Ground-state bootstrap of a circuit of five Josephson junctions on four islands

Superconducting islands 1, 2, 3 and 4 and the ground, 0, are joined by the junctions 1–0, 1–3 (area 0.5), 1–4 (area 0.5), 2–4 (area 2) and 3–0. A junction of the default area, 1, has capacitance C and Josephson energy 10, in units of e²/2C. A further capacitance 0.5C joins each of 1–2, 2–3 and 3–4. H = 4nᵀc⁻¹n + V, where c is the capacitance matrix in units of C, nⱼ = −i ∂/∂φⱼ counts Cooper pairs, with no cut-off, and
  V = −10 cos φ₁ − 10 cos φ₃ − 5 cos(φ₁ − φ₄) − 5 cos(φ₁ − φ₃) − 20 cos(φ₂ − φ₄).
Bound the ground energy E₀ on both sides.

Bounds, including derived ones, are rounded outwards (lower ones down, upper ones up). Gaps and growth factors come from the printed numbers.

Here c = [2.5, −0.5, −0.5, −0.5; −0.5, 3, −0.5, −2; −0.5, −0.5, 2.5, −0.5; −0.5, −2, −0.5, 3], so the charging energy is (40n₁² + 60n₁n₂ + 40n₁n₃ + 60n₁n₄ + 66n₂² + 60n₂n₃ + 108n₂n₄ + 40n₃² + 60n₃n₄ + 66n₄²)/15. The ground state is invariant under (φ₁, φ₂, φ₃, φ₄) → (−φ₁, −φ₂, −φ₃, −φ₄). For an angle θ, write i[H, θ] = 2κm with [θ, m] = i, and V′ = i[m, V]. The stationarity of m sin tθ is the recursion 2κt⟨m cos tθ m⟩ = ⟨V′ sin tθ⟩ − ½κt³⟨cos tθ⟩. For instance, at t = 1:
  θ = φ₁: κ = 8/3, m = n₁ + 0.75n₂ + 0.5n₃ + 0.75n₄, V′ = 10 sin φ₁ + 5 sin φ₃ + 1.25 sin(φ₁ − φ₄) + 2.5 sin(φ₁ − φ₃)
    ⟨m cos θ m⟩ = (120 − 32⟨cos φ₁⟩ + 30⟨cos φ₃⟩ + 15⟨cos φ₄⟩ − 120⟨cos 2φ₁⟩ − 60⟨cos(φ₁ + φ₃)⟩ + 60⟨cos(φ₁ − φ₃)⟩ − 15⟨cos(2φ₁ − φ₄)⟩ − 30⟨cos(2φ₁ − φ₃)⟩)/128
  θ = φ₁ − φ₄: κ = 46/15, m = (5n₁ − 12n₂ − 5n₃ − 18n₄)/23, V′ = (50 sin φ₁ − 50 sin φ₃ + 115 sin(φ₁ − φ₄) + 50 sin(φ₁ − φ₃) + 120 sin(φ₂ − φ₄))/23
    ⟨m cos θ m⟩ = (1725 + 750⟨cos φ₄⟩ − 1058⟨cos(φ₁ − φ₄)⟩ + 1800⟨cos(φ₁ − φ₂)⟩ + 750⟨cos(φ₃ − φ₄)⟩ − 750⟨cos(2φ₁ − φ₄)⟩ + 750⟨cos(φ₁ + φ₃ − φ₄)⟩ − 750⟨cos(φ₁ − φ₃ − φ₄)⟩ − 1725⟨cos(2φ₁ − 2φ₄)⟩ − 750⟨cos(2φ₁ − φ₃ − φ₄)⟩ − 1800⟨cos(φ₁ + φ₂ − 2φ₄)⟩)/4232

For a real periodic F, H is the local energy ε = (H exp F)/exp F plus a positive form in the operators ∂ⱼ − ∂ⱼF. Take
  F = 1.1 cos φ₁ + 1.1 cos φ₃ + 0.5 cos(φ₁ − φ₄) + 0.6 cos(φ₁ − φ₃) + 2.2 cos(φ₂ − φ₄)
  ∂₁F = −1.1 sin φ₁ − 0.5 sin(φ₁ − φ₄) − 0.6 sin(φ₁ − φ₃)
  ∂₂F = −2.2 sin(φ₂ − φ₄)
  ∂₃F = −1.1 sin φ₃ + 0.6 sin(φ₁ − φ₃)
  ∂₄F = 0.5 sin(φ₁ − φ₄) + 2.2 sin(φ₂ − φ₄)
  ε = (−11943 − 11920 cos φ₁ − 11920 cos φ₃ − 550 cos φ₄ + 2420 cos 2φ₁ + 2420 cos(φ₁ + φ₃) − 5200 cos(φ₁ − φ₄) − 7520 cos(φ₁ − φ₃) − 1320 cos(φ₁ − φ₂) − 24720 cos(φ₂ − φ₄) + 2420 cos 2φ₃ − 600 cos(φ₃ − φ₄) + 550 cos(2φ₁ − φ₄) + 1320 cos(2φ₁ − φ₃) − 550 cos(φ₁ + φ₃ − φ₄) + 550 cos(φ₁ − φ₃ − φ₄) + 1320 cos(φ₁ − 2φ₃) + 575 cos(2φ₁ − 2φ₄) + 600 cos(2φ₁ − φ₃ − φ₄) + 720 cos(2φ₁ − 2φ₃) + 1320 cos(φ₁ + φ₂ − 2φ₄) + 5808 cos(2φ₂ − 2φ₄))/1500
A sum of squares proves ε ≥ −38.3, so E₀ ≥ −38.3.

At level L, an operator O combines products of up to L of V's exponentials, and of up to L − 1 with one nⱼ. Every state has ⟨O†O⟩ ≥ 0, and the ground state is stationary and has ⟨O†[H, O]⟩ ≥ 0 too. The least and greatest ⟨H⟩ that they allow bound E₀, by exactly checked semidefinite duals. The gap is from the lower bound to the best trial energy, relative to the zero-point energy, E₀ − min V ≈ 14.0.

L | operators | lower, from ⟨O†O⟩ alone | lower | upper | gap | seconds
1 | 15 | −37.04 | −36.89 | none | 0.061 | 0.1
2 | 99 | −36.093 | −36.058 | −33.4 | 0.0011 | 120

Trial states give E₀ ≤ −27.9 (a product state) and E₀ ≤ −36.043 (all |nⱼ| ≤ 9). With constraints left out at level 2:

restriction | lower | distance from the best trial energy grows by
no new operator uses φ₁ | −36.066 | ×1.5
no new operator uses φ₁ − φ₄ | −36.26 | ×14
no new operator uses φ₂ − φ₄ | −36.22 | ×12

The constraints bound other means too. The last two columns are uncertified.

mean of | certified at level 2, with ⟨H⟩ ≤ the trial energy | an optimum of ⟨O†O⟩ ≥ 0 at level 1 | product state
cos φ₁ | [0.8414, 0.8434] | 0.84 | 0.87
cos(φ₁ − φ₃) | [0.8203, 0.8226] | 0.82 | 0.73

With a flux phase of π on junction 1–3 instead, level 2 and a trial state put E₀ in [−28.714, −28.688], higher by at least 7.32. The harmonic approximation min V + ½Σω, with min V ≈ −50 and ω ≈ 3.98, 7.63, 8.60, 8.94, gives −35.425, which is provably too high.